A one-dimensional cluster A₃BC with contact forces

The real line holds three bosons A of mass 2, one particle B of mass 9 and one particle C of mass 2. H = Σpᵢ²/2mᵢ + Σgᵢⱼδ(xᵢ − xⱼ) over ten pairs (ħ = 1), where g(AA) = −4, g(AB) = −4, g(AC) = −4 and g(BC) = −1. Is A₃BC stable, and where is the bottom E of its spectrum?

Decimal bounds, including those on the margin of stability, are rounded outwards (lower ones down, upper ones up). Percentages come from the printed bounds.

A pair of reduced mass μ has the cusp exp(−κ|x|), with κ = −μg: κ(AA) = 4 × 1 = 4, κ(AB) = 4 × 18/11 = 72/11, κ(AC) = 4 × 1 = 4 and κ(BC) = 1 × 18/11 = 18/11. So A₂ is bound at −½ × 4 × 4 = −8, AB is bound at −½ × 72/11 × 4 = −144/11, AC is bound at −½ × 4 × 4 = −8 and BC is bound at −½ × 18/11 × 1 = −9/11.

Hall–Post: the internal kinetic energy is the sum of the pairs' relative ones with weights (mᵢ + mⱼ)/17, and each weight divides that pair's energy. That gives E ≥ −3 × 8/(4/17) − 3 × (144/11)/(11/17) − 3 × 8/(4/17) − (9/11)/(11/17) = −32181/121 ≥ −265.9587.

Barta: E is at least the least Hψ/ψ of any positive ψ. The product ψ of the ten cusps cancels every δ, and decays in each gap at the rate a = Σκ of the pairs spanning it. With vᵢ = −∂ᵢ ln ψ/mᵢ, the ten orderings up to reflection have
ordering | a | v | Hψ/ψ = −Σ½mv² | probability
AAABC | 204/11, 320/11, 348/11, 150/11 | −102/11, −58/11, −14/11, 2, 75/11 | −21767/121 | 0.0984
AAACB | 204/11, 320/11, 348/11, 234/11 | −102/11, −58/11, −14/11, 57/11, 26/11 | −20255/121 | 0.0631
AABAC | 204/11, 320/11, 266/11, 150/11 | −102/11, −58/11, 6/11, 58/11, 75/11 | −22919/121 | 0.1287
AABCA | 204/11, 320/11, 266/11, 204/11 | −102/11, −58/11, 6/11, 31/11, 102/11 | −25295/121 | 0.0946
AACAB | 204/11, 320/11, 294/11, 234/11 | −102/11, −58/11, 13/11, 30/11, 26/11 | −17879/121 | 0.0746
AACBA | 204/11, 320/11, 294/11, 204/11 | −102/11, −58/11, 13/11, 10/11, 102/11 | −24791/121 | 0.0856
ABAAC | 204/11, 294/11, 266/11, 150/11 | −102/11, −10/11, 14/11, 58/11, 75/11 | −20039/121 | 0.1401
ABACA | 204/11, 294/11, 266/11, 204/11 | −102/11, −10/11, 14/11, 31/11, 102/11 | −22415/121 | 0.1030
ACAAB | 204/11, 266/11, 294/11, 234/11 | −102/11, −31/11, −14/11, 30/11, 26/11 | −15503/121 | 0.0898
BAAAC | 234/11, 294/11, 266/11, 150/11 | −26/11, −30/11, 14/11, 58/11, 75/11 | −13127/121 | 0.1221
The least value, in AABCA, proves E ≥ −25295/121 ≥ −209.0496. The probabilities go as 1/Πa, and averaging with their unrounded values gives E ≤ −168.0131.

The v need not be a gradient. Squaring ∂ᵢ + mᵢvᵢ proves E ≥ −max Σ½mv² whenever the separation speeds of two neighbours, before and after their exchange, add up to at least −2g: 8 for AA, 8 for AB, 8 for AC and 2 for BC. The optimum rounds to this, with v reversed and negated in mirror images.
ordering | v | Σ½mv²
AAABC | −9.24, −5.24, −1.24, 2.15, 6.05 | 171.77655
AAACB | −9.44, −5.44, −1.44, 4.52, 2.62 | 172.101
AABAC | −8.69, −4.69, 0.31, 4.92, 7.05 | 171.85355
AABCA | −8.58, −4.58, 0.52, 2.49, 8.36 | 171.8993
AACAB | −9.69, −5.69, −0.21, 1.83, 3.06 | 171.8014
AACBA | −8.92, −4.92, 1.06, 1.09, 7.86 | 172.02245
ABAAC | −8.13, −1.51, 1.49, 5.49, 7.95 | 171.92005
ABACA | −8.1, −1.36, 1.54, 3.56, 9.1 | 171.7884
ACAAB | −9.81, −4.56, −2.04, 1.96, 3.22 | 171.6907
BAAAC | −3.33, −1.95, 2.05, 6.05, 8.8 | 171.94755
In AABAC, for instance, AA has 2 × 4 = 8, AB has 5 + 3 = 8 with ABAAC, BA has 4.61 + 3.39 = 8 with AAABC and AC has 2.13 + 5.87 = 8 with AABCA. Hence E ≥ −172.101.

For an upper bound, let the rate in a gap depend freely on the two groups that it separates: a = 17.8 for A–A₂BC, 25 for B–A₃C, 14.5 for C–A₃B, 28.4 for A₂–ABC, 28.5 for AB–A₂C, 25 for AC–A₂B and 32 for BC–A₃.
ordering | probability | v | Σ½mv² | contacts Σga
AAABC | 0.1060 | −8.9, −5.3, −1.8, 35/18, 7.25 | 180.1 | −71.2 − 113.6 − 128 − 14.5 = −327.3
AAACB | 0.0615 | −8.9, −5.3, −1.8, 3.5, 25/9 | 157.5 | −71.2 − 113.6 − 128 − 25 = −337.8
AABAC | 0.1357 | −8.9, −5.3, 17/45, 5.25, 7.25 | 188.1 | −71.2 − 113.6 − 100 − 58 = −342.8
AABCA | 0.1106 | −8.9, −5.3, 17/45, 3.6, 8.9 | 200.1 | −71.2 − 113.6 − 25 − 71.2 = −281
AACAB | 0.0691 | −8.9, −5.3, −0.05, 1.75, 25/9 | 145.1 | −71.2 − 113.6 − 114 − 100 = −398.8
AACBA | 0.0970 | −8.9, −5.3, −0.05, 107/90, 8.9 | 192.9 | −71.2 − 113.6 − 28.5 − 71.2 = −284.5
ABAAC | 0.1352 | −8.9, −107/90, 1.75, 5.25, 7.25 | 168.8 | −71.2 − 114 − 100 − 58 = −343.2
ABACA | 0.1102 | −8.9, −107/90, 1.75, 3.6, 8.9 | 180.8 | −71.2 − 114 − 100 − 71.2 = −356.4
ACAAB | 0.0784 | −8.9, −3.6, −1.75, 1.75, 25/9 | 133.0 | −71.2 − 100 − 114 − 100 = −385.2
BAAAC | 0.0963 | −25/9, −1.75, 1.75, 5.25, 7.25 | 121.0 | −100 − 114 − 100 − 58 = −372
The unrounded entries give E ≤ −169.9353, and sums of 3, 8 and 24 such functions, with identical particles told apart and then symmetrized, give −170.3553, −170.6486 and −170.8243 (2.7 s).

Against E ≤ −170.8243, relative gaps are 56% for Hall–Post, 22% for Barta and 0.62% for the unrounded v, whose bound is −171.8773 (20 ms). Uncertified, the optimum's multipliers (and the trial state) give probability 0.149 (0.143) to AABAC, 0.133 (0.135) to ABAAC and 0.126 (0.116) to AABCA, the trial state's three likeliest orderings, while ⟨δ⟩ is 8.78 (8.67) for AA, 11.05 (11.00) for AB, 8.14 (8.08) for AC and 8.18 (8.44) for BC.

The same bound on the fragments gives thresholds of at least −105.8375 for C + A₃B, at least −81.6826 for A + A₂BC, −80 for B + A₃C, at least −53.7149 for AC + A₂B, −496/11 for AB + A₂C, at least −35.2185 for A₂ + ABC and −361/11 for BC + A₃. So A₃BC is stable, by at least 64.9868, or about 38% of |E|.